Closed-form bounds for a C₁₉H₁₃ radical with four hexagons in the Hubbard model

The molecule is C₁₉H₁₃, with the SMILES [CH2]C(=C)c1ccc2ccc3cccc4ccc1c2c34. Its 19 carbons, numbered in that order, have one π orbital each, and the 22 bonds are 1–2–3, 4–5–…–19, 2–4, 4–17, 7–18, 10–19 and 14–19. The Hamiltonian is H = −t Σ hᵢⱼ + U Σ nᵢ↑nᵢ↓, where hᵢⱼ = Σσ (c†ᵢσ cⱼσ + h.c.) hops along a bond. Here t = 1 and U = 1, so energies are in units of t.

We bracket E₀, the lowest energy of this finite lattice model with 19 π electrons, from the bond graph and its spectrum. Working figures are rounded, while bounds come from interval arithmetic.

Bounds are rounded outwards (lower ones down, upper ones up), and working figures to the nearest. Gaps and percentages come from the printed bounds, and a percentage after “at least” is rounded down.

The graph is bipartite, with the 10 atoms 1, 3, 4, 6, 8, 10, 12, 14, 16 and 18 on one sublattice and nine on the other, so by Lieb's theorem the ground state has spin 1/2. Its adjacency matrix A has one zero eigenvalue, and the others are ±x, where y = x² solves y⁹ − 22y⁸ + 198y⁷ − 953y⁶ + 2689y⁵ − 4581y⁴ + 4666y³ − 2691y² + 765y − 72 = 0. So x = 2.5571, 2.1270, 1.8401, 1.6449, 1.3011, 1.1167, 1, 0.8566 and 0.4141. Dropping the repulsion gives E₀ ≥ −2Σx ≥ −25.716.

At half filling the repulsion equals 0.5Σ(nᵢ − 1)². Give each atom all of its repulsion and half of each hop. Its d neighbours act as one orbital with hopping √d/2, so that star's lowest energy is 0.25 − √(0.0625 + d). With two of degree 1, nine of degree 2 and eight of degree 3, E₀ ≥ −2×0.7808 − 9×1.1862 − 8×1.5000 = −24.2374.

Langer and Mattis's bound splits H − 4.75 by spin, into two copies of Tσ + 0.25Σsᵢ(nᵢσ − ½), where Tσ is one spin's hopping and sᵢ = 2nᵢ,−σ − 1 = ±1 is conserved. With s the diagonal matrix of those signs, each is at least −½tr√(A² + 0.0625 − 0.25(As + sA)). Changing sign on one sublattice reverses only the last term, so by concavity it can be dropped:
E₀ ≥ 4.75 − tr√(A² + 0.0625) ≈ 4.75 − 2(2.5693 + 2.1416 + 1.8570 + 1.6638 + 1.3249 + 1.1443 + 1.0308 + 0.8923 + 0.4837) − 0.25 = −21.7154, and the certified bound is E₀ ≥ −21.716.

Counting closed walks avoids the eigenvalues. From tr A² = 44, Jensen's inequality gives E₀ ≥ 4.75 − 19√(44/19 + 0.0625) ≥ −24.552. The graph has 22 bonds, 33 two-bond paths, 49 three-bond paths, eight three-armed stars and four 6-cycles, so tr A⁴ = 2×22 + 4×33 = 176 and tr A⁶ = 2×22 + 12×33 + 6×49 + 12×8 + 12×4 = 878. The Gauss rule with these moments of y = x² has nodes at the roots of 704y² − 4469y + 3828, 1.0207 and 5.3273, with weights 13.2863 and 5.7137. It can only overestimate √(y + 0.0625), whose fourth derivative is negative, so E₀ ≥ −22.343, which recovers 78% of the 2.836 that Jensen lost.

For upper bounds, let the two spins fill the negative levels of −A with opposite staggered potentials ±Δ. At Δ = 0.05, with ω = √(x² + Δ²), each eigenvalue ±x contributes −x²/ω to the hopping energy and Δ/ω to the total staggered moment.

x | eigenvalues | ω | x²/ω | Δ/ω
2.5571 | 2 | 2.5576 | 2.5566 | 0.0195
2.1270 | 2 | 2.1276 | 2.1264 | 0.0235
1.8401 | 2 | 1.8408 | 1.8394 | 0.0272
1.6449 | 2 | 1.6457 | 1.6441 | 0.0304
1.3011 | 2 | 1.3021 | 1.3001 | 0.0384
1.1167 | 2 | 1.1178 | 1.1156 | 0.0447
1.0000 | 2 | 1.0012 | 0.9988 | 0.0499
0.8566 | 2 | 0.8581 | 0.8551 | 0.0583
0.4141 | 2 | 0.4171 | 0.4111 | 0.1199
0.0000 | 1 | 0.0500 | 0.0000 | 1.0000

The hopping energy is −25.6944, and the moment per atom is m = 0.09598. Each atom's double occupancy is (1 − mᵢ²)/4, and uneven moments only lower the total, so this spin-density wave's repulsion is at most 4.75(1 − m²) ≈ 4.7062, and E₀ ≤ −20.988. A self-consistent unrestricted determinant reaches −21.107, with |n↑ − n↓| = 0.57 (1, 3), 0.10 (2), 0.02 (4, 5), 0.01 (6, 7, 8, 9, 11, 13, 15, 16, 17), 0.003 (12, 14, 18), 0.002 (10) and 0.001 (19) on the atoms in brackets.

A product of singlets puts the six-electron ground state on the hexagons {4, 5, 6, 7, 17, 18} and {10, 11, 12, 13, 14, 19} (at most −6.6011 each) and the two-electron one on 2–3, 8–9 and 15–16 (0.5 − √4.25 = −1.5616 each), and leaves one electron on atom 1. The other seven bonds average to zero, so E₀ ≤ −17.886.

With the unrestricted determinant, −21.716 ≤ E₀ ≤ −21.107, a gap of 2.9% of that state's binding energy from separate atoms. A matrix-product state of bond dimension 200 reaches −21.364, so at least 42% of that gap is on the upper side. Redoing the closed-form constructions at other U gives:

U | E₀ ≥ | ≤ spin-density wave | ≤ product of singlets | gap to the best of these
0.5 | −23.594 | −23.346 | −19.847 | 1.1%
2 | −18.587 | −16.372 | −14.527 | 14%
4 | −14.138 | −10.031 | −9.822 | 41%
8 | −9.209 | −5.362 | −5.512 | 67%
16 | −5.201 | −2.732 | −2.859 | 82%